The first heavy-hole miniband of a Ge/SiGe superlattice with ten layers in 23.8 nm

At zero in-plane momentum, a heavy hole's envelope u(z) has H = −(d/dz) p (d/dz) + V, with p = (38.1/m) meV nm² for a relative mass m. These model layers repeat without end:

layer | material | d (nm) | V (meV) | m
1 | Si0.3Ge0.7 | 2 | 210 | 0.22
2 | Ge | 3.5 | 0 | 0.2
3 | Si0.3Ge0.7 | 0.8 | 210 | 0.22
4 | Ge | 3.5 | 0 | 0.2
5 | Si0.3Ge0.7 | 1 | 210 | 0.22
6 | Ge | 3.5 | 0 | 0.2
7 | Si0.3Ge0.7 | 1.5 | 210 | 0.22
8 | Ge | 3 | 0 | 0.2
9 | Si0.3Ge0.7 | 2 | 210 | 0.22
10 | Ge | 3 | 0 | 0.2

Enclose miniband 1 for all Bloch vectors, in meV.

All bounds are rounded outwards (lower ones down, upper ones up). Widths, gaps and percentages come from the printed bounds.

A free (Neumann) cut lets u jump, so it can only lower the levels. A hard (Dirichlet) one forces u = 0, and can only raise them. Neither leaves any dependence on the Bloch vector. Cutting all ten interfaces leaves boxes with levels V + p(jπ/d)², from j = 0 if free and j = 1 if hard. Here p ≈ 173.18, 190.5, 173.18, 190.5, 173.18, 190.5, 173.18, 190.5, 173.18, 190.5 and pπ²/d² ≈ 427.3, 153.5, 2671, 153.5, 1709, 153.5, 759.7, 208.9, 427.3, 208.9. Rounded outwards, the free levels start 0, 0 and the hard ones 154, 154.

Cutting through the middles of layers 1, 3, 5, 7 and 9 leaves five wells.

between layers | lowest free levels ≥ | lowest hard levels ≤
1 and 3 | 40.36 | 84.43, 334.87
3 and 5 | 34.10, 172.09 | 96.57
5 and 7 | 40.58 | 85.92
7 and 9 | 56.04 | 93.46
9 and 1 | 59.42 | 88.36

Sorted, these put miniband 1 in [34.10, 84.43] and miniband 2 above 40.36, which doesn't separate them.

Each level is certified by a count. A layer's solution with end values u and w gives ⟨H − E⟩ = a(u² + w²) − 2buw, where q = √(|E − V|/p), a = pq cot qd and b = pq/sin qd (hyperbolic if E < V). Adding these forms gives an exact Schur complement, a cyclic matrix in which neighbouring interfaces couple by −b (the last by +b if u is antiperiodic). So the levels below E number Σ ⌊qd/π⌋, over layers with E > V, plus that matrix's negative pivots (Wittrick–Williams).

By Floquet theory the bottom of miniband 1 is the first periodic level. At E = 39.58, with p and q unrounded in the later columns:

layer | E − V | q | qd | a | b
1 | −170.42 | 0.9920 | 1.984 | 178.4185 | 48.1613
2 | 39.58 | 0.4558 | 1.595 | −2.1333 | 86.8593
3 | −170.42 | 0.9920 | 0.794 | 260.1222 | 195.3200
4 | 39.58 | 0.4558 | 1.595 | −2.1333 | 86.8593
5 | −170.42 | 0.9920 | 0.992 | 226.5798 | 147.7320
6 | 39.58 | 0.4558 | 1.595 | −2.1333 | 86.8593
7 | −170.42 | 0.9920 | 1.488 | 190.2592 | 81.7613
8 | 39.58 | 0.4558 | 1.367 | 17.9046 | 88.6598
9 | −170.42 | 0.9920 | 1.984 | 178.4185 | 48.1613
10 | 39.58 | 0.4558 | 1.367 | 17.9046 | 88.6598

From the interface before layer 1, the diagonal is 196.3231, 176.2852, 257.9889, 257.9889, 224.4465, 224.4465, 188.1259, 208.1638, 196.3231, 196.3231 and the corner entry −88.6598. These rounded entries have pivots 196, 164, 212, 78.1, 128, 53.8, 47.9, 68.5, 81.6, 2.0, of the same signs as the exact ones, so the count is 0 + 0 = 0 and the bottom is above 39.58.

The top of miniband 1 is the first antiperiodic level. At E = 39.71:

layer | E − V | q | qd | a | b
1 | −170.29 | 0.9916 | 1.983 | 178.3606 | 48.1808
2 | 39.71 | 0.4566 | 1.598 | −2.3646 | 87.0077
3 | −170.29 | 0.9916 | 0.793 | 260.0902 | 195.3350
4 | 39.71 | 0.4566 | 1.598 | −2.3646 | 87.0077
5 | −170.29 | 0.9916 | 0.992 | 226.5414 | 147.7494
6 | 39.71 | 0.4566 | 1.598 | −2.3646 | 87.0077
7 | −170.29 | 0.9916 | 1.487 | 190.2087 | 81.7815
8 | 39.71 | 0.4566 | 1.370 | 17.7306 | 88.7645
9 | −170.29 | 0.9916 | 1.983 | 178.3606 | 48.1808
10 | 39.71 | 0.4566 | 1.370 | 17.7306 | 88.7645

From the interface before layer 1, the diagonal is 196.0912, 175.9960, 257.7256, 257.7256, 224.1768, 224.1768, 187.8441, 207.9393, 196.0912, 196.0912 and the corner entry 88.7645. These rounded entries have pivots 196, 164, 212, 77.4, 126, 51.5, 40.7, 43.7, 15.6, −71.6, of the same signs as the exact ones, so the count is 0 + 1 = 1 and the top is below 39.71.

Bisecting on the same count gives the levels for each choice of cut:

cut at | bottom ≥ | top ≤ | excess over the last row's width | time
every interface | 0 | 154 | 1.3×10⁵% | –
every barrier | 34.10 | 84.43 | 4.1×10⁴% | 0.4 s
middle of layer 1 only | 38.76 | 40.57 | 1396% | 0.2 s on average
middle of layer 2 only | 35.74 | 44.68 | 7288% | –
middle of layer 3 only | 37.7 | 48.7 | 8991% | –
middle of layer 4 only | 38.1 | 53.3 | 1.2×10⁴% | –
middle of layer 5 only | 37.56 | 46.85 | 7578% | –
middle of layer 6 only | 37.27 | 42.94 | 4586% | –
middle of layer 7 only | 38.62 | 40.65 | 1578% | –
middle of layer 8 only | 39.353 | 39.908 | 359% | –
middle of layer 9 only | 39.578 | 39.706 | 5.8% | –
middle of layer 10 only | 39.498 | 39.789 | 140% | –
no cut | 39.582 | 39.703 | – | 0.2 s

The free cut in layer 5 loses about 2.0 at the bottom. Adding γu² just after it and subtracting γu² just before it changes nothing in the uncut crystal, but makes the bound 38.730 at γ = −15, 39.580 at γ = −29 and 32.669 at γ = −58 meV nm. These γ are chosen from the uncut crystal's edge state, as about half, once and twice its p(du/dz)/u ≈ −29.1 there.

With no cut, the bottom is also at most 39.583 and the top at least 39.702, so the width lies in [0.119, 0.121]. Miniband 2 starts in [53.463, 53.464], so the gap above lies in [13.760, 13.762].